The hyperfine ground state of an organic radical with 21 nuclei

A spin 1/2, S₁, has H = Σ A S₁·I (model values, MHz) with 1 × ¹⁴N (I = 1, A = 40), 3 × ¹H (I = 1/2, A = 15), 4 × ¹H (I = 1/2, A = 5), 2 × ¹⁹F (I = 1/2, A = 4), 3 × ¹⁹F (I = 1/2, A = −3), 6 × ¹H (I = 1/2, A = −10) and 2 × ¹⁹F (I = 1/2, A = −24). Bound the lowest energy E₀.

Bounds are rounded outwards (lower ones down, upper ones up), term by term in the sums for δ and for the coupled state. Errors come from the printed bounds.

E₀ is at least the sum of the minima of H's parts, and for spins a ≤ b a dot product lies between −a(b+1) and ab. Nucleus by nucleus, E₀ ≥ −40×(1/2)×(1 + 1) − 3×15×(1/2)×(1/2 + 1) − 4×5×(1/2)×(1/2 + 1) − 2×4×(1/2)×(1/2 + 1) − 3×3×(1/2)×(1/2) − 6×10×(1/2)×(1/2) − 2×24×(1/2)×(1/2) = −124.

Call the groups' total spins S₂ to S₈. A star of bonds has no sign problem, so by Perron–Frobenius the ground state has each at its largest size, K = 1 for S₂, 3×1/2 = 3/2 for S₃, 4×1/2 = 2 for S₄, 2×1/2 = 1 for S₅, 3×1/2 = 3/2 for S₆, 6×1/2 = 3 for S₇ and 2×1/2 = 1 for S₈. Lieb–Mattis gives its total spin, S = |1 + 3/2 + 2 + 1 − 3/2 − 3 − 1 − 1/2| = 1/2. The collinear state gives E₀ ≤ −(1/2)×(40×1 + 15×3/2 + 5×2 + 4×1 + 3×3/2 + 10×3 + 24×1) = −67.5, and group by group E₀ ≥ −40×(1/2)×(1 + 1) − 15×(1/2)×(3/2 + 1) − 5×(1/2)×(2 + 1) − 4×(1/2)×(1 + 1) − 3×(1/2)×(3/2) − 10×(1/2)×3 − 24×(1/2)×1 = −99.5.

Slice the couplings into nested layers, each with one coupling to a sum of spins S(…):
  25 S₁·S₂ ≥ −25×(1/2)×(1 + 1) = −25
  10 S₁·S(2,3) ≥ −10×(1/2)×(5/2 + 1) = −17.5
  S₁·S(2,3,4) ≥ −1×(1/2)×(9/2 + 1) = −2.75
  4 S₁·S(2,3,4,5) ≥ −4×(1/2)×(11/2 + 1) = −13
  −3 S₁·S₆ ≥ −3×(1/2)×(3/2) = −2.25
  −10 S₁·S₇ ≥ −10×(1/2)×3 = −15
  −24 S₁·S₈ ≥ −24×(1/2)×1 = −12
So E₀ ≥ −87.5.

The negative couplings give at least −29.25, and the positive ones can be treated better. For spin 1/2 and A > 0 the ground state has every group up and the central spin down, mixed with single flip-flops. Its energy is −ΣAK/2 − δ, where the secular equation reads δ = Σ A²K/(2ΣAK + 2δ − A). Here 2ΣAK = 153 and A²K = 40²×1 = 1600, 15²×3/2 = 337.5, 5²×2 = 50, 4²×1 = 16. The right side falls with δ, so upper and lower bounds alternate, starting from half the largest A:
  δ ≤ 20 gives δ ≥ 1600/153 + 337.5/178 + 50/188 + 16/189 ≥ 10.45 + 1.89 + 0.26 + 0.08 = 12.68
  δ ≥ 12.68 gives δ ≤ 1600/138.36 + 337.5/163.36 + 50/173.36 + 16/174.36 ≤ 11.57 + 2.07 + 0.29 + 0.1 = 14.03
  δ ≤ 14.03 gives δ ≥ 1600/141.06 + 337.5/166.06 + 50/176.06 + 16/177.06 ≥ 11.342 + 2.032 + 0.283 + 0.09 = 13.747
  δ ≥ 13.747 gives δ ≤ 1600/140.494 + 337.5/165.494 + 50/175.494 + 16/176.494 ≤ 11.389 + 2.04 + 0.285 + 0.091 = 13.805
So E₀ ≥ −29.25 − (153/4 + 13.805) = −81.305.

From above, couple spins of sizes a and b to c (a ⊗ b → c), step by step. In a coupled state Sᵢ acts as gᵢS(X) (projection theorem), with g = 1 at first. Joining X to Y adds the energy G times the product S(X)·S(Y), where G = Σ A gᵢgⱼ over the bonds between them:
  Align S(1,7,8) to 9/2: g = 1/9 for spin 1/2, 2/9 for spin 1 and 2/3 for spin 3, inner bonds −10×1.5 − 24×0.5 = −27.
  Align S(3,4,5) to 9/2: g = 2/9 for spin 1, 1/3 for spin 3/2 and 4/9 for spin 2.
  S(1,7,8) with S₂, 9/2 ⊗ 1 → 7/2: product (15.75 − 24.75 − 2)/2 = −5.5, G = 40×(1/9) = 40/9, energy −220/9; g scales by (24.75 − 5.5)/15.75 = 11/9 and −2/9.
  S(1,2,7,8) with S(3,4,5), 7/2 ⊗ 9/2 → 1: product (2 − 15.75 − 24.75)/2 = −19.25, G = 15×(11/81)×(1/3) + 5×(11/81)×(4/9) + 4×(11/81)×(2/9) = 803/729, energy < −21.204; g scales by (15.75 − 19.25)/2 = −7/4 and 11/4.
  S(1…5,7,8) with S₆, 1 ⊗ 3/2 → 1/2: product (0.75 − 2 − 3.75)/2 = −2.5, G = −3×(−77/324) = 77/108, energy −385/216.
So E₀ ≤ −27 − 220/9 − 21.204 − 385/216 < −74.430, with S = 1/2.

Diagonalizing 3502 states certifies −78.233 ≤ E₀ ≤ −78.232 MHz. Measured from the upper end, and relative to the 10.732 that it gains below the collinear state, the errors are 426% for nuclei, 198% for groups, 86% for layers, 29% for δ and 35% for the coupled state. At total Sᶻ = 1/2, ⟨Sᶻ⟩ ≈ 0.141 for S₁, −0.294 for S₂, −0.471 for S₃, −0.650 for S₄, −0.327 for S₅, 0.700 for S₆, 1.075 for S₇ and 0.327 for S₈, which add up to it apart from rounding.